Local energies of the spin-3/2 XX chain with single-ion anisotropy

Each site n ∈ ℤ has a spin Sₙ of length 3/2 (ħ = 1), and

H = Σₙ [−(SˣₙSˣₙ₊₁ + SʸₙSʸₙ₊₁) + 0.5 (Sᶻₙ)²].

Bound the ground-state energy per site, e, by Barta's inequality with Jastrow functions.

Bounds are rounded outwards (lower ones down, upper ones and ⟨H⟩ up). Gaps come from the printed bounds.

No off-diagonal element in the z basis is positive. The ground state is then nonnegative, so for any ψ > 0, e is an average of the local energy Hψ/ψ per site over configurations, and at least its minimum. For spins of length s and z component m, put ψ = φ Π √binomial(2s, s + m). A step from m to m ± 1 then contributes s ∓ m in place of a square root. Single and double arrows are m = ±½ and ±3/2.

For φ = 1 the local energy is 1.125 on the repeated pattern ⇑, −1.875 on ↑, −0.875 on ⇑↑, −2.375 on ⇑↓, −3.375 on ⇑⇓ and −53/24 on ⇑↑⇓, and a search of all patterns finds nothing lower than −3.375.

For φ = Πₙ u^((Sᶻₙ)²), lowering Sᶻₙ and raising Sᶻₙ₊₁ multiplies φ by u^(−2Sᶻₙ + 2Sᶻₙ₊₁ + 2) (with the values before the move).

pattern | local energy | at u = 16/15
⇑ | 1.125 | 1.1250
↑ | 0.125 − 2u² | −2.1506
⇑↑ | −0.875 | −0.8750
⇑↓ | 0.625 − 3u⁻² | −2.0117
⇑⇓ | 1.125 − 4.5u⁻⁴ | −2.3511
↑↓ | −1.875 − 0.5u⁴ | −2.5223
↑↑↓ | −29/24 − (2/3)u² − (1/3)u⁴ | −2.3984

Each piece of the local energy depends on at most two consecutive spins, so a configuration is a path through overlapping words, and the lowest is a cycle. The table shows a few, including the lowest from a search of them all, the pattern ↑↓, so e ≥ −2.5223.

For φ = Πₙ u^((Sᶻₙ)²) v^(2 SᶻₙSᶻₙ₊₁), lowering Sᶻₙ and raising Sᶻₙ₊₁ multiplies φ by u^(−2Sᶻₙ + 2Sᶻₙ₊₁ + 2) v^(−2Sᶻₙ₋₁ + 2Sᶻₙ − 2Sᶻₙ₊₁ + 2Sᶻₙ₊₂ − 2).

pattern | local energy | at u = 18/19, v = 17/18
⇑ | 1.125 | 1.1250
↑ | 0.125 − 2u²v⁻² | −1.8874
⇑↑ | 0.625 − 1.5v² | −0.7130
⇑↓ | 0.625 − 3u⁻²v⁶ | −1.7471
↑↓ | 0.125 − 2v² − 0.5u⁴v⁻⁶ | −2.2265
↑↑↓ | −29/24 − (2/3)u²v⁻² − (1/3)u⁴v⁻⁴ | −2.2166
↑↑↓↓ | 0.125 − v⁻² − u²v⁻² − 0.25u⁴v⁻² | −2.2281

With words of four spins, the search finds no cycle below the pattern ↑↑↓↓, so e ≥ −2.2281.

A matrix-product state of bond dimension 32 gives e ≤ −2.088. Each row below optimizes one factor for every product of z components of its type and of even degree. The factors printed above were simplified, so a row of the same type can do better. A gap is the distance to −2.088 as a fraction of that bound's depth below the infinite-temperature energy of 0.625.

products | factors | e ≥ | gap | some lowest patterns | ⟨H⟩ in ψ | time
one site | 1 | −2.497 | 15% | ⇑⇓, ↑↓ | −1.818 | 0.01 s
pairs, distance ≤ 1 | 2 | −2.223 | 5.0% | ↑↓, ↑↑↓↓, ⇑↑⇓↑⇑⇓↓⇑↓⇓ | −1.989 | 0.02 s
pairs, distance ≤ 2 | 3 | −2.195 | 3.9% | ⇑⇓, ↑↓, ⇑⇑⇓⇓ | −2.016 | 0.02 s
pairs, distance ≤ 3 | 4 | −2.149 | 2.2% | ↑↓, ↑↑↓↑↓↓, ↑↑↓↓↑↓ | not computed | 0.3 s
degree ≤ 4, distance ≤ 2 | 12 | −2.178 | 3.3% | ⇑⇓, ↑↓, ⇑↑⇓↓ | −2.030 | 0.6 s
degree ≤ 4, distance ≤ 3 | 23 | −2.139 | 1.9% | ↑↓, ↑↑↑↓↓↓, ↑↑↓↓↑↓ | not computed | 5 s

So local energies and that state give −2.139 ≤ e ≤ −2.088. The lower bound comes from the optimized factors of the row “degree ≤ 4, distance ≤ 3”, by a separate certificate that is not printed. For comparison, locally translation-invariant density matrices on four spins give e ≥ −2.178 (0.2 s), a gap of 0.090, which is 1.8 times wider than the 0.051 of local energies.